Is the CCSD density matrix that of any state? Phosphinophosphaethyne (H₂PCP) with P2–H1 at 2.8 Å, (8e, 8o)

The model geometry is Cs, with these bond lengths in Å: C–P1 1.55; C–P2 1.77; P2–H1, P2–H2 1.39. Angles: P1–C–P2 180°, H1–P2–C 100°, H1–P2–H2 97°. From there P2–H1 is set to 2.8 Å, the pieces moving rigidly. H is the Coulomb Hamiltonian of 8 electrons in the 8 natural orbitals of a singlet CASSCF/cc-pVDZ solution, with 15 inner orbitals kept full. This finite model is defined by its integrals in double precision, and its lower bounds say nothing about the continuum.

Orbitals (main atomic weights):
1: σ(P2–H2); H2 1s 47%, P2 3p 47%
2: π(C–P1); C 2p 50%, P1 3p 40%
3: π(C–P1); P1 3p 50%, C 2p 48%
4: σ(P2–H1); H1 1s 50%, P2 3p 41%
5: σ*(P2–H1); H1 1s 49%, P2 3p 42%
6: π*(C–P1); P1 3p 50%, C 2p 48%
7: π*(C–P1); C 2p 48%, P1 3p 43%
8: σ*(P2–H2); H2 1s 46%, P2 3p 40%

The determinant Φ with occupations |22220000⟩ lies at −720.2732 hartree. E is H's lowest singlet eigenvalue, in millihartree (mEh) from there, and −E will be called the correlation energy. Which positivity conditions do the CCSD moments break, and does that take the CCSD energy below E?

Energy bounds are rounded outwards (lower ones down, upper ones up), and the Hartree–Fock, MP2, CCSD and CCSD(T) energies towards E. The bounds' gaps, and the percentages that follow, come from the printed numbers.

⟨H⟩ is linear in the one- and two-electron density matrices (the moments), so its minimum under conditions that every state obeys is a lower bound, here certified in interval arithmetic. The minimizing moments are called the optimum. With annihilators a, occupations n = a†a and their total N, ⟨B†B⟩ ≥ 0 for any linear combination B of monomials aa (D), a†a† (Q) or a†a (G). For aaa (T1) or a†aa (T2), the three-electron terms cancel in ⟨B†B + BB†⟩ ≥ 0. The moments are spin-invariant, and obey the sum rules ⟨X(N − 8)⟩ = ⟨XS_z⟩ = 0 for X = 1 or a†a.

Full CI (1,764 singlet functions) gives a state Ψ with the leading weights |22220000⟩ 0.682, |22202000⟩ 0.217, |22020200⟩ 0.018, |21120110⟩ 0.016, |20220020⟩ 0.012, |21211010⟩ 0.012. Ψ proves E ≤ −171.587 and is numerically exact, so a lower bound's gap to that is its own slack. MP2, CCSD (iterated from the CISD amplitudes) and CCSD(T) are floating-point values for the same H, on the restricted Hartree–Fock solution that Φ relaxes to. Its HOMO–LUMO gap is 0.27 hartree. In mEh from Φ, it lies at −0.592, MP2 at −108.304, CCSD at −169.881 and CCSD(T) at −171.256.

The CCSD moments are symmetrized matrix elements between its left (Λ) and right states. They obey the sum rules and give its energy, but since the two states differ, squares need not be positive. Like the optima, they are uncertified. In this selection, n with no arrow counts both spins, and S is an orbital's spin.
rounded mean of | Ψ | CCSD | DQG+T1+T2 | DQG
n₁ | 1.979 | 1.979 | 1.978 | 1.974
n₂ | 1.916 | 1.917 | 1.914 | 1.902
n₃ | 1.915 | 1.920 | 1.911 | 1.904
n₄ | 1.506 | 1.503 | 1.505 | 1.499
n₅ | 0.495 | 0.498 | 0.497 | 0.507
n₆ | 0.086 | 0.081 | 0.089 | 0.096
n₇ | 0.082 | 0.082 | 0.085 | 0.094
n₈ | 0.021 | 0.021 | 0.021 | 0.025
a†₅↑a†₅↓a₄↓a₄↑ | −0.418 | −0.418 | −0.418 | −0.422
a†₆↑a†₆↓a₃↓a₃↑ | −0.159 | −0.158 | −0.161 | −0.169
a†₇↑a†₇↓a₂↓a₂↑ | −0.132 | −0.133 | −0.133 | −0.157
S₃·S₆ | −0.015 | −0.013 | −0.015 | −0.017
S₂·S₃ | −0.010 | −0.010 | −0.011 | −0.011

An eigenvalue is the least value of a condition's mean square over B with coefficients of norm 1. For the CCSD moments:
condition | eigenvalue | its operator B
D | −0.0016 | 0.61 a₇↓a₅↑ − 0.61 a₇↑a₅↓ + 0.39 a₇↓a₇↑ + 0.24 a₅↓a₅↑ + 0.15 a₄↓a₄↑ + …
Q | −0.0015 | 0.63 a†₂↑a†₄↓ − 0.63 a†₂↓a†₄↑ + 0.34 a†₂↑a†₂↓ + 0.21 a†₄↑a†₄↓ + 0.14 a†₅↑a†₅↓ + …
G | −0.0022 | 0.43 a†₂↑a₅↑ + 0.43 a†₂↓a₅↓ + 0.42 a†₄↑a₇↑ + 0.42 a†₄↓a₇↓ + 0.23 a†₂↑a₇↑ + …
T1 | −0.00021 | 0.49 a₇↑a₄↓a₂↑ − 0.38 a₇↑a₂↓a₂↑ − 0.29 a₆↑a₄↓a₃↑ − 0.28 a₇↑a₄↓a₄↑ − 0.25 a₇↑a₄↑a₂↓ + …
T2 | −0.010 | 0.53 a†₄↓a₅↓a₅↑ − 0.45 n₅↓a₄↑ − 0.45 n₅↑a₄↑ + 0.31 n₄↓a₄↑ − 0.18 n₇↑a₄↑ + …

CCSD violates D, for example on orbitals 2 [π(C–P1)], 5 [σ*(P2–H1)] and 7 [π*(C–P1)]. Take B₁ = a₂↓a₂↑, B₂ = a₇↓a₇↑ and B₃ = a₇↓a₅↑.
rounded mean of | Ψ | CCSD
B₁†B₁ = n₂↑n₂↓ | 0.93840 | 0.93665
B₂†B₂ = n₇↑n₇↓ | 0.02121 | 0.01932
B₃†B₃ = n₅↑n₇↓ | 0.01484 | 0.00869
B₁†B₂ = a†₂↑a†₂↓a₇↓a₇↑ | −0.13181 | −0.13300
B₁†B₃ = a†₂↑a†₂↓a₇↓a₅↑ | 0.02477 | 0.02133
B₂†B₃ = n₇↓a†₇↑a₅↑ | −0.00550 | −0.00574
For B = B₁ + 7B₂ + 2B₃, the last column gives ⟨B†B⟩ = 0.93665 + 49×0.01932 + 4×0.00869 − 14×0.13300 + 4×0.02133 − 28×0.00574 = −0.01931, against 0.13679 in Ψ.

CCSD violates Q, for example on orbitals 2 [π(C–P1)], 4 [σ(P2–H1)], 5 [σ*(P2–H1)] and 7 [π*(C–P1)]. Take B₁ = a†₅↑a†₇↓, B₂ = a†₅↓a†₇↑ and B₃ = a†₂↑a†₄↓.
rounded mean of | Ψ | CCSD
B₁†B₁ = (1−n₅↑)(1−n₇↓) = 1 − n₅↑ − n₇↓ + n₅↑n₇↓ | 0.7262 | 0.7187
B₂†B₂ = (1−n₅↓)(1−n₇↑) = 1 − n₅↓ − n₇↑ + n₅↓n₇↑ | 0.7262 | 0.7187
B₃†B₃ = (1−n₂↑)(1−n₄↓) = 1 − n₂↑ − n₄↓ + n₂↑n₄↓ | 0.0145 | 0.0083
B₁†B₂ = a₇↓a₅↑a†₅↓a†₇↑ = a†₅↓a†₇↑a₇↓a₅↑ | −0.0054 | −0.0071
B₁†B₃ = a₇↓a₅↑a†₂↑a†₄↓ = a†₂↑a†₄↓a₇↓a₅↑ | −0.0597 | −0.0709
B₂†B₃ = a₇↑a₅↓a†₂↑a†₄↓ = a†₂↑a†₄↓a₇↑a₅↓ | 0.0284 | 0.0353
For B = 2B₁ − B₂ + 19B₃, the last column gives ⟨B†B⟩ = 4×0.7187 + 0.7187 + 361×0.0083 + 4×0.0071 − 76×0.0709 − 38×0.0353 = −0.1116, against 3.2707 in Ψ.

CCSD violates G, for example on orbitals 2, 3 [π(C–P1)], 5 [σ*(P2–H1)] and 6, 7 [π*(C–P1)]. Take B₁ = a†₆↑a₂↓, B₂ = a†₃↑a₇↓ and B₃ = a†₃↑a₅↓.
rounded mean of | Ψ | CCSD
B₁†B₁ = n₂↓(1−n₆↑) = n₂↓ − n₂↓n₆↑ | 0.92693 | 0.92627
B₂†B₂ = (1−n₃↑)n₇↓ = n₇↓ − n₃↑n₇↓ | 0.01125 | 0.00808
B₃†B₃ = (1−n₃↑)n₅↓ = n₅↓ − n₃↑n₅↓ | 0.01120 | 0.00069
B₁†B₂ = a†₂↓a₆↑a†₃↑a₇↓ = a†₂↓a†₃↑a₇↓a₆↑ | −0.08492 | −0.08149
B₁†B₃ = a†₂↓a₆↑a†₃↑a₅↓ = −a†₂↓a†₃↑a₆↑a₅↓ | 0.02368 | 0.01987
B₂†B₃ = (1 − n₃↑)a†₇↓a₅↓ | −0.00272 | −0.00235
For B = B₁ + 16B₂ + 27B₃, the last column gives ⟨B†B⟩ = 0.92627 + 256×0.00808 + 729×0.00069 − 32×0.08149 + 54×0.01987 − 864×0.00235 = −0.06734, against 8.18293 in Ψ.

The lower bounds L are:
conditions | L | gap over −E | seconds
DQ | −1201.092 | 600% | 0.6
DQG | −182.739 | 6.5% | 0.8
DQG+T1 | −175.936 | 2.5% | 1.6
DQG+T1+T2 | −172.662 | 0.63% | 18
Each comes with an identity ⟨H⟩ − L = a sum of squares, which holds for any moments that obey the sum rules. Split by condition, the certificates found give, in mEh:
certificate | moments | D | Q | G | T1 | T2 | rounding | ⟨H⟩ − L
DQ | Ψ | 495.711 | 533.793 | – | – | – | 0.001 | 1029.505
DQ | CCSD | 496.419 | 534.792 | – | – | – | 0.000 | 1031.211
DQG | Ψ | 1.607 | 1.270 | 8.273 | – | – | 0.002 | 11.152
DQG | CCSD | 1.657 | 1.239 | 9.961 | – | – | 0.001 | 12.858
DQG+T1 | Ψ | 0.295 | 0.107 | 2.306 | 1.640 | – | 0.001 | 4.349
DQG+T1 | CCSD | 0.040 | −0.003 | 4.195 | 1.824 | – | −0.001 | 6.055
DQG+T1+T2 | Ψ | 0.002 | 0.013 | 0.517 | 0.007 | 0.536 | 0.000 | 1.075
DQG+T1+T2 | CCSD | 0.005 | −0.005 | 1.747 | 0.015 | 1.019 | 0.000 | 2.781

CCSD is at least 1.706 mEh above E (about 0.99% of −E), although no state has its moments. CCSD(T) is at least 0.331 mEh above E (about 0.19% of −E). MP2 is at least 63.283 mEh above E (about 37% of −E).